The hyperfine ground state of a donor with 31 nuclei

A spin 1/2, S₁, has H = Σ A S₁·I (model values, MHz) with 1 × ³¹P (I = 1/2, A = 50), 6 × ²⁹Si (I = 1/2, A = 6), 12 × ²⁹Si (I = 1/2, A = 4) and 12 × ²⁹Si (I = 1/2, A = 1). Bound the lowest energy E₀.

Bounds are rounded outwards (lower ones down, upper ones up), term by term in the sums for δ. Errors come from the printed bounds.

E₀ is at least the sum of the minima of H's parts, and for spins a ≤ b a dot product lies between −a(b+1) and ab. Nucleus by nucleus, E₀ ≥ −50×(1/2)×(1/2 + 1) − 6×6×(1/2)×(1/2 + 1) − 12×4×(1/2)×(1/2 + 1) − 12×1×(1/2)×(1/2 + 1) = −109.5.

Call the groups' total spins S₂ to S₅. A star of bonds has no sign problem, so by Perron–Frobenius the ground state has each at its largest size, K = 1/2 for S₂, 6×1/2 = 3 for S₃, 12×1/2 = 6 for S₄ and 12×1/2 = 6 for S₅. Lieb–Mattis gives its total spin, S = |1/2 + 3 + 6 + 6 − 1/2| = 15. The collinear state gives E₀ ≤ −(1/2)×(50×1/2 + 6×3 + 4×6 + 1×6) = −36.5, and group by group E₀ ≥ −50×(1/2)×(1/2 + 1) − 6×(1/2)×(3 + 1) − 4×(1/2)×(6 + 1) − 1×(1/2)×(6 + 1) = −67.

Slice the couplings into nested layers, each with one coupling to a sum of spins S(…):
  44 S₁·S₂ ≥ −44×(1/2)×(1/2 + 1) = −33
  2 S₁·S(2,3) ≥ −2×(1/2)×(7/2 + 1) = −4.5
  3 S₁·S(2,3,4) ≥ −3×(1/2)×(19/2 + 1) = −15.75
  S₁·S(2,3,4,5) ≥ −1×(1/2)×(31/2 + 1) = −8.25
So E₀ ≥ −61.5.

For spin 1/2 and A > 0 the ground state has every group up and the central spin down, mixed with single flip-flops. Its energy is −ΣAK/2 − δ, where the secular equation reads δ = Σ A²K/(2ΣAK + 2δ − A). Here 2ΣAK = 146 and A²K = 50²×1/2 = 1250, 6²×3 = 108, 4²×6 = 96, 1²×6 = 6. The right side falls with δ, so upper and lower bounds alternate, starting from half the largest A:
  δ ≤ 25 gives δ ≥ 1250/146 + 108/190 + 96/192 + 6/195 ≥ 8.561 + 0.568 + 0.5 + 0.03 = 9.659
  δ ≥ 9.659 gives δ ≤ 1250/115.318 + 108/159.318 + 96/161.318 + 6/164.318 ≤ 10.84 + 0.68 + 0.6 + 0.04 = 12.16
  δ ≤ 12.16 gives δ ≥ 1250/120.32 + 108/164.32 + 96/166.32 + 6/169.32 ≥ 10.388 + 0.657 + 0.577 + 0.035 = 11.657
  δ ≥ 11.657 gives δ ≤ 1250/119.314 + 108/163.314 + 96/165.314 + 6/168.314 ≤ 10.477 + 0.662 + 0.581 + 0.036 = 11.756
So E₀ ≥ −(146/4 + 11.756) = −48.256, and E₀ ≤ −48.157.

From above, couple spins of sizes a and b to c (a ⊗ b → c), step by step. In a coupled state Sᵢ acts as gᵢS(X) (projection theorem), with g = 1 at first. Joining X to Y adds the energy G times the product S(X)·S(Y), where G = Σ A gᵢgⱼ over the bonds between them:
  Align S(2,3,4) to 19/2: g = 1/19 for spin 1/2, 6/19 for spin 3 and 12/19 for spin 6.
  S₁ with S(2,3,4), 1/2 ⊗ 19/2 → 9: product (90 − 0.75 − 99.75)/2 = −5.25, G = 50×(1/19) + 6×(6/19) + 4×(12/19) = 134/19, energy −1407/38; g scales by (0.75 − 5.25)/90 = −1/20 and 21/20.
  S(1,2,3,4) with S₅, 9 ⊗ 6 → 15: product (240 − 90 − 42)/2 = 54, G = 1×(−1/20) = −0.05, energy −2.7.
So E₀ ≤ −1407/38 − 2.7 = −3774/95, with S = 15.

Diagonalizing 5 states certifies −48.239 ≤ E₀ ≤ −48.238 MHz. Measured from the upper end, and relative to the 11.738 that it gains below the collinear state, the errors are 522% for nuclei, 160% for groups, 113% for layers, 0.15% for δ's lower bound on E₀ and 73% for the coupled state. At total Sᶻ = 15, ⟨Sᶻ⟩ ≈ −0.340 for S₁, 0.353 for S₂, 2.993 for S₃, 5.994 for S₄ and 6.000 for S₅.